How small can Au⁵²⁺ be?

Au⁵²⁺ (cobalt-like gold) has 27 electrons and a fixed nucleus, with H = Σᵢ(−½∇ᵢ² − 79/rᵢ) + W (continuum, nonrelativistic, atomic units), where W sums 1/rᵢⱼ over 351 pairs. What do bounds on energies prove about ⟨Σrᵢ⟩, ⟨Σrᵢ²⟩ and ⟨Σ1/rᵢ²⟩ in an exact ground state, of energy E?

Bounds are rounded outwards (lower ones down, upper ones up), as are the two percentages that pin ⟨Σ1/rᵢ²⟩. The gap and percentages come from the printed numbers.

The Hartree–Fock determinant [Ar] 3d⁹ ²D gives E ≤ −15750. So for an observable A and any number t, a lower bound L on H + tA gives, in the ground state, t⟨A⟩ ≥ L − E ≥ L + 15750. Smearing the 27 electrons to Gaussians of width s lowers their repulsion, and their difference from a screening charge (charges q shaped like exp(−r²/a²)) has a positive Coulomb energy. Dropping that square gives Onsager's inequality W ≥ Σᵢu(rᵢ) − D, with u(r) = maxₛ[Σq erf(r/√(a² + s²))/r − 1/(√(2π)s)] and D = ΣΣqq′/√(π(a² + a′²)). That leaves independent electrons, whose lowest levels we add up. At t = 0, (q, a) = (1.6, 0.018), (5.4, 0.05), (9.2, 0.12), (10.7, 0.18) gives D ≤ 2545.34 (the unrounded sum of self-energies near 56.7, 233, 281, 254 and cross terms near 183, 137, 107, 431, 349, 513). At a few radii, with one term for each Gaussian and the smeared electron's self-energy last, adding the terms as rounded:

r | best s | u(r) | screened charge 79 − ru
0.01 | 0.013 | 76 + 116 + 86 + 67 − 31 = 314 | 75.9
0.02 | 0.015 | 62 + 111 + 85 + 67 − 27 = 298 | 73.0
0.05 | 0.025 | 31.3 + 85.8 + 80.2 + 64.8 − 16.0 = 246.1 | 66.7
0.1 | 0.040 | 16.0 + 52.5 + 67.8 + 59.6 − 10.0 = 185.9 | 60.4
0.2 | 0.071 | 8.0 + 27.0 + 44.0 + 45.8 − 5.6 = 119.2 | 55.2
0.5 | 0.22 | 3.20 + 10.78 + 18.31 + 21.12 − 1.81 = 51.60 | 53.2

Lower bounds on the filled levels of −½∇² − 79/r + u are 1s² −2821.64, 2s² −565.98, 2p⁶ −550.55, 3s² −209.56, 3p⁶ −202.45, 3d⁹ −189.34, so E ≥ −13416.42 − 2545.34 ≥ −15962. That gap, 212 or 1.3% of the upper bound's size, gets divided by t, so t can't be small, while a large t distorts the atom.

The virial theorem puts the kinetic energy at T ≤ 15962. Hardy's inequality gives ⟨Σ1/rᵢ²⟩ ≤ 8T ≤ 127696. Filling oscillator shells, 2 × 1.5 + 6 × 2.5 + 12 × 3.5 + 7 × 4.5 = 91.5, gives ⟨Σrᵢ²⟩ ≥ 91.5²/2T ≥ 0.262. Filling hydrogenic ones gives ⟨Σ1/rᵢ⟩ ≤ 2√((2/2 + 8/8 + 17/18)T) ≤ 434, so ⟨Σrᵢ⟩ ≥ 27²/434 ≥ 1.67. Adding tA to the one-electron potential, and refitting the screening, gives, around the best t:

A | t | L | ⟨A⟩
Σ1/rᵢ² | −0.015 | −16481 | ≤ 48734
Σ1/rᵢ² | −0.03 | −17082 | ≤ 44400
Σ1/rᵢ² | −0.07 | −19359 | ≤ 51558
Σ1/rᵢ² | 0.02 | −15366 | ≥ 19200
Σ1/rᵢ² | 0.05 | −14620 | ≥ 22600
Σ1/rᵢ² | 0.1 | −13641 | ≥ 21090
Σrᵢ | 500 | −14295 | ≥ 2.91
Σrᵢ | 1000 | −12778 | ≥ 2.97
Σrᵢ | 2000 | −9998 | ≥ 2.87
Σrᵢ² | 1500 | −15137 | ≥ 0.408
Σrᵢ² | 3000 | −14461 | ≥ 0.429
Σrᵢ² | 7000 | −12961 | ≥ 0.398

With the term 3000r², (q, a) = (1.4, 0.017), (4.4, 0.045), (9.6, 0.099), (11.6, 0.14) gives D ≤ 2960.62 and, per electron, the lower bounds 1s² −2791.91, 2s² −523.60, 2p⁶ −512.11, 3d¹⁰ −109.19, 3p⁶ −101.02, 3s −98.61, so H + tA ≥ −11500.31 − 2960.62 ≥ −14461. Hence ⟨Σrᵢ²⟩ ≥ (−14461 + 15750)/3000 ≥ 0.429. Compared with t = 0, this filling has 1 more in 3d, with 1 fewer in 3s.

With the term 1000r, (q, a) = (1.4, 0.017), (4.3, 0.044), (11.9, 0.098), (9.4, 0.15) gives D ≤ 2990.20 and, per electron, the lower bounds 1s² −2770.33, 2s² −465.58, 2p⁶ −460.27, 3d¹⁰ −35.92, 3p⁶ −28.22, 3s −25.46, so H + tA ≥ −9787.42 − 2990.20 ≥ −12778. Hence ⟨Σrᵢ⟩ ≥ (−12778 + 15750)/1000 ≥ 2.97.

The term −0.03/r² lowers the effective l of s states to √(¼ − 0.06) − ½ = −0.064. Then (q, a) = (1.7, 0.017), (5.4, 0.049), (9.7, 0.12), (10.1, 0.18) gives D ≤ 2601.42 and, per electron, the lower bounds 1s² −3251.63, 2s² −610.55, 2p⁶ −561.79, 3s² −220.15, 3p⁶ −205.10, 3d⁹ −190.47, so H + tA ≥ −14480.23 − 2601.42 ≥ −17082. Hence ⟨Σ1/rᵢ²⟩ ≤ (−17082 + 15750)/(−0.03) ≤ 44400.

For comparison, per electron in the determinant's (not canonical) orbitals:

subshell | ⟨1/r²⟩ | ⟨r⟩ | ⟨r²⟩
1s | 12340 | 0.0192 | 0.000490
2s | 1389 | 0.0804 | 0.00757
2p | 463 | 0.0679 | 0.00558
3s | 334 | 0.197 | 0.0442
3p | 111 | 0.188 | 0.0405
3d | 64.4 | 0.163 | 0.0308
sum over all 27 | 32150 | 3.60 | 0.658

So ⟨Σ1/rᵢ²⟩, of which 1s supplies 77%, is pinned between 70% and 139% of the determinant's value. The bound on ⟨Σrᵢ⟩ reaches 83% (from T alone, 46%), and that on ⟨Σrᵢ²⟩, of which 3d supplies 42%, reaches 65% (from T alone, 40%). Neither gets an upper bound, since for t < 0 the energy is unbounded below.